Cutting a C₁₀H₁₀ non-Kekulé diradical with one hexagon into fragments: lower bounds in the Hubbard model

The molecule is C₁₀H₁₀, with the SMILES [CH2]C1=CC(=C)C=C([CH2])C1=C. Its 10 carbons, numbered in that order, have one π orbital each, and the 10 bonds are 1–2–3–4–5, 6–7–8, 9–10, 2–9, 4–6 and 7–9. The Hamiltonian is H = −t Σ hᵢⱼ + U Σ nᵢ↑nᵢ↓, where hᵢⱼ = Σσ (c†ᵢσ cⱼσ + h.c.) hops along a bond. Here t = 1 and U = 3, so energies are in units of t.

We bound E₀, the lowest energy of this finite lattice model with 10 π electrons, using interacting pieces of at most six atoms.

Bounds are rounded outwards (lower ones down, upper ones up), unless marked “about”. Gaps and percentages come from the printed numbers.

From above, the best determinant found, with Sᶻ = 1, gives −5.741 and a Lanczos vector of spin 1 over 63,504 determinants gives E₀ ≤ −6.482, with a hopping energy of −10.1. For a lower bound, put xᵢ = nᵢ − 1 and qᵢ = xᵢ²/2. Since Σxᵢ = 0, the on-site terms equal 3Σqᵢ. If H is cut into pieces, E₀ is at least the sum of their lowest eigenvalues, each taken over all electron numbers N and spins S (Anderson's bound).

Start with the stars (an atom and its neighbours). A piece that lies inside a larger one is dropped. Each term is shared equally among those of the six pieces that contain it. Like pieces share a row.

piece | how many | N, S | energy ≥
−h₁₂ − (1/2)(h₂₃ + h₂₉) + 3q₁ + q₂ + q₃ + q₉ | 4 | 4, 1 | −1.60346
−(1/2)(h₂₃ + h₃₄) + q₂ + q₃ + q₄ | 2 | 3, 1/2 | −0.91005

So E₀ ≥ −4×1.60346 − 2×0.91005 = −8.23394. The pieces' ground states disagree: ⟨h₂₃⟩ is 0.79 in {1, 2, 3, 9} but 1.30 in {2, 3, 4} (the symmetry-averaged trial state has 0.98), and ⟨q₂⟩ is 0.055 in {2, 7, 9, 10} but 0.178 in {1, 2, 3, 9} (the trial state has 0.153). Moving a little of a term to the piece where it contributes the higher energy raises the sum.

The next table tunes the shares, then adds a free-electron piece that spans the whole graph (its minimum is −Σ|one-electron levels|), and then lets overlapping pieces trade terms Sᵢ·Sⱼ, xᵢxⱼ and longer hops that cancel in the sum. A linking piece is a bond that those rings miss, with its neighbours if that makes at most six.

pieces | how many | atoms in each | equal | tuned | free piece | trades | gap/hopping energy | seconds
bonds | 10 | 2 | −13.949 | −13.861 | −9.960 | −9.960 | 34% | 0.9
stars | 6 | 3–4 | −8.234 | −7.159 | −7.159 | −7.089 | 6.0% | 1.6
connected triples | 14 | 3 | −9.470 | −8.775 | −8.434 | −8.386 | 19% | 2.3
hexagons with linking pieces | 5 | 4–6 | −8.204 | −7.107 | −7.107 | −6.965 | 4.8% | 5.4
connected sets of four | 20 | 4 | −9.442 | −7.149 | −7.148 | −6.968 | 4.8% | 4.6
bonds with all their neighbours | 6 | 5–6 | −7.977 | −6.887 | −6.887 | −6.729 | 2.4% | 5.0

For the bonds with all their neighbours, the three steps remove 73%, 0% and 11% of the equal shares' gap. Without the free piece, the tuned bonds do worse than simply dropping U, which gives about −11.64.

Here is a whole certificate on the bonds with all their neighbours, with the shares from the column “trades” rounded. Copies are images under the symmetry (1↔8, 2↔7, 3↔6). A piece's slack is its mean in the symmetry-averaged trial state less its bound.

piece | copies | N, S | energy ≥ | slack
−0.49h₁₂ − 0.03h₁₄ − 0.48h₂₃ − 0.27h₂₉ − 0.29h₃₄ − 0.04h₄₉ + 1.45q₁ + 1.48q₂ + 1.63q₃ + 0.02q₄ + 0.01q₉ + 0.07x₁x₂ + 0.2x₁x₃ − 0.06(x₁x₉ + x₂x₉) + 0.23x₂x₃ − 0.07x₂x₄ − 0.25x₃x₄ − 0.03x₃x₉ + 0.12S₁·S₂ − 0.16S₁·S₃ + 0.07S₁·S₉ + 0.13S₂·S₃ − 0.1S₂·S₄ + 0.1S₂·S₉ − 0.29S₃·S₄ + 0.08S₃·S₉ | 2 | 5, 1/2 | −1.031 | 0.031
−0.47h₁₂ − 0.01(h₁₇ + h₃,₁₀) − 0.27h₂₃ − 0.44h₂₉ − 0.02h₃₇ − 0.26h₇₉ − 0.49h₉,₁₀ + 1.55q₁ + 1.49(q₂ + q₉) + 0.08q₃ + 0.03q₇ + 1.5q₁₀ − 0.07x₁x₂ − 0.2x₁x₃ + 0.06x₁x₉ − 0.09x₂x₃ + 0.16x₂x₉ + 0.13x₂x₁₀ + 0.01x₃x₇ + 0.03x₃x₉ − 0.1x₇x₉ − 0.13x₇x₁₀ − 0.12(S₁·S₂ + S₂·S₁₀) + 0.16S₁·S₃ − 0.07(S₁·S₉ + S₂·S₉) + 0.05S₂·S₃ − 0.02S₃·S₇ − 0.08S₃·S₉ − 0.03S₇·S₉ + 0.12S₇·S₁₀ | 2 | 6, 0 | −1.196 | 0.030
−0.23h₂₃ − 0.02h₂₅ − 0.04h₂₆ − 0.39h₃₄ − 0.48h₄₅ − 0.28h₄₆ + 1.33q₃ + 1.48q₄ + 1.5q₅ − 0.04q₆ − 0.14x₂x₃ + 0.07x₂x₄ − 0.01x₂x₆ + 0.28x₃x₄ + 0.16x₃x₅ − 0.03x₄x₆ − 0.16x₅x₆ − 0.18S₂·S₃ + 0.1S₂·S₄ + 0.02S₂·S₆ + 0.11S₃·S₄ − 0.14S₃·S₅ + 0.18S₄·S₆ + 0.14S₅·S₆ | 2 | 5, 1/2 | −0.916 | 0.033
−0.04(h₁₂ + h₃₄ + h₄₅ + h₄₆ + h₇₈) + 0.03(h₁₄ + h₄₈) + 0.01(h₁₇ + h₂₈ + h₃,₁₀ + h₆,₁₀) − 0.02(h₂₃ + h₆₇ + h₉,₁₀) + 0.02(h₂₅ + h₅₇) + 0.06(h₂₆ + h₃₇) − 0.03(h₂₉ + h₇₉) + 0.08h₄₉ | 1 | free | −0.501 | 0.117

So E₀ ≥ −2×1.031 − 2×1.196 − 2×0.916 − 0.501 = −6.787. The slacks of all copies add up to 0.305, which is this certificate's gap, and 38% of that lies in the free piece. The best entry in the table of all the cuts gives −6.729 ≤ E₀ ≤ −6.482.